Fermions at fillings 1/3, 3/7 and 3/4 of the lowest Landau level, with V₁ = 1, V₃ = 0.5 and V₅ = 1

Spin-polarized fermions on the infinite plane are confined to the lowest Landau level, with ν particles per flux quantum. A pair with relative angular momentum m costs Vₘ, with V₁ = 1, V₃ = 0.5 and V₅ = 1, and all others zero. We bound e, the least energy per particle, in this projected model.

Bounds are rounded outwards: lower ones down, and upper ones (the trial states' energies) up. Gaps and percentages come from the printed numbers.

The guiding centres Rⱼ have a structure factor s = ⟨|Σⱼ exp(ik·Rⱼ)|²⟩/N ≥ 0, averaged over angles and without the mean density's peak. Write x = k² and [f] = ∫s f exp(−x/2) dx. A particle has on average aₘ = 2ν − 2(−1)ᵐ + [Lₘ] ≥ 0 partners of relative angular momentum m, with Laguerre's Lₘ(x). The statistics make aₘ = 0 for even m. Pairs of holes can't be negative in number either, so aₘ ≥ 8 − 4/ν for odd m. With U = L₁ + 0.5L₃ + L₅ = 5/2 − (15/2)x + (23/4)x² − (7/4)x³ + (5/24)x⁴ − (1/120)x⁵, e = ½ΣVₘaₘ = 2.5ν + 2.5 + [U]/2. Since s ≥ 0, any W ≤ U has [W] ≤ [U]. A certificate is a W whose moment the constraints bound from below. Interval arithmetic proves each inequality for all x > 0.

Those are the pair constraints. For three-fermion operators O, ⟨O†O + OO†⟩ ≥ 0 gives matrix conditions on the same unknowns. T2 is for a pair with odd m and a hole with angular momentum j about it, up to some m + j. Its diagonal is aₘ/4 + [ψ] ≥ 1, where ψ = 2(i!/(i + l)!) xˡ Lᵢ⁽ˡ⁾(x)² exp(−x/2), i = min(m, j) and l = |m − j|. T1 is for three particles, up to some total angular momentum, and starts with 3a₁ + a₃ ≥ 16 − 16/(3ν).

ν = 1/3. Use T2 for m = 3 and j = 3, with ψ = 2(1 − 3x + (3/2)x² − (1/6)x³)² exp(−x/2).
W = −1.65L₀ − 0.765L₂ + 0.053L₃ − 0.353L₄ + 0.806L₅ − 0.077L₆ + 0.212ψ = −1.986 − 0.785x + 4.181x²/2 − 5.161x³/6 + 2.522x⁴/24 − 0.344x⁵/120 − 0.077x⁶/720 + 0.212ψ ≤ U

x | 0.5 | 1 | 1.7 | 4 | 5.9 | 8.1 | 15
U | −0.018 | −0.800 | −0.609 | −2.700 | −8.138 | −4.773 | −504
W | −1.950 | −1.324 | −0.609 | −2.888 | −8.143 | −4.786 | −505

So [W] = −7.196 + 3.972ν + 0.806a₅ + 0.212(a₃/4 + [ψ] − 1), and e ≥ 10/3 − 2.936 = 149/375.

ν = 3/7.
W = −1.62L₀ − 0.79L₂ − 0.38L₄ + 0.78L₅ − 0.11L₆ = −2.12 − 0.14x + 3.08x²/2 − 4.08x³/6 + 1.87x⁴/24 − 0.12x⁵/120 − 0.11x⁶/720 ≤ U

x | 0.5 | 1 | 1.7 | 4 | 6.2 | 10 | 16.1
U | −0.018 | −0.800 | −0.609 | −2.700 | −8.548 | 2.500 | −948
W | −1.885 | −1.323 | −0.615 | −3.263 | −8.560 | −3.131 | −950

So [W] = −7.36 + 4.24ν + 0.78a₅, and e ≥ 25/7 − 97/35 = 0.8.

ν = 3/4. Take W = U.

So [W] = −25/12 + (a₁ − 8/3) + 0.5(a₃ − 8/3) + (a₅ − 8/3), and e ≥ 4.375 − 25/24 = 10/3.

Upper bounds come from Hartree–Fock states. Uniform occupation gives 2νΣVₘ, and each density wave adds its direct energy less its exchange. Laughlin's 1/p state has aₘ = 0 for m < p, so its energy is at most the largest that the constraints then allow. One crystal that converged poorly is left out.

State | ν = 1/3 | ν = 3/7 | ν = 3/4
uniform occupation | 1.67 | 2.15 | 3.750
stripes | 1.12 (period 6) | 1.68 (period 6.2) | 3.562 (period 5.9)
triangular Wigner crystal | 1.52 | 1.97 | 3.618 (of holes)
triangular crystal of 2-particle bubbles | 1.16 | – | 3.551 (of holes)
triangular crystal of 3-particle bubbles | 1.13 | 1.66 | 3.633 (of holes)
Laughlin fluid | 2.17 (1/3) | – | –
domains of Laughlin's 1/3 and 2/3 | – | 2.80 | –

Optimized lower bounds follow, first from the pair constraints up to a given m, and last with one group of them left out.

Constraints | ν = 1/3 | ν = 3/7 | ν = 3/4 | Time
m ≤ 5 | 0 | 0.38 | 3.333 | 0.02 s
m ≤ 7 | 0.37 | 0.80 | 3.333 | 0.04 s
m ≤ 11 | 0.39 | 0.81 | 3.342 | 0.06 s
m ≤ 15 | 0.41 | 0.83 | 3.348 | 0.09 s
m ≤ 19 | 0.41 | 0.83 | 3.350 | 0.1 s
pairs and T1 to 15 | 0.41 | 0.93 | 3.350 | 0.2 s
pairs and T2 to 4 | 0.41 | 0.83 | 3.350 | 0.1 s
pairs and T2 to 10 | 0.49 | 1.02 | 3.370 | 0.6 s
pairs and T1 to 15 and T2 to 16 | 0.56 | 1.14 | 3.399 | 1.3 s
m ≤ 19 without aₘ ≥ 0 | −0.45 | 0.33 | 3.350 | –
m ≤ 19 without hole pairs | – | – | 2.958 | –

With gaps relative to the best trial energy:
At ν = 1/3, 0.56 ≤ e ≤ 1.12 (50%); T1 and T2 close 21% of the gap that pairs leave.
At ν = 3/7, 1.14 ≤ e ≤ 1.66 (31%); T1 and T2 close 37% of the gap that pairs leave.
At ν = 3/4, 3.399 ≤ e ≤ 3.551 (4.3%); T1 and T2 close 24% of the gap that pairs leave.

The first amplitudes at the relaxations' optima are uncertified, and 0 means under 0.0005.

m | 1 | 3 | 5 | 7
ν = 1/3: aₘ with pair constraints | 0.58 | 0.52 | 0 | 5.60
with T1 and T2 | 0.72 | 0.85 | 0 | 3.34
in the best trial state | 1.06 | 0.71 | 0.81 | 1.38
ν = 3/7: aₘ with pair constraints | 1.03 | 1.29 | 0 | 5.69
with T1 and T2 | 1.36 | 1.19 | 0.34 | 3.38
in the best trial state | 1.57 | 1.05 | 1.22 | 1.70
ν = 3/4: aₘ with pair constraints | 2.70 | 2.67 | 2.67 | 4.50
with T1 and T2 | 2.74 | 2.79 | 2.67 | 3.84
in the best trial state | 3.00 | 2.68 | 2.76 | 2.92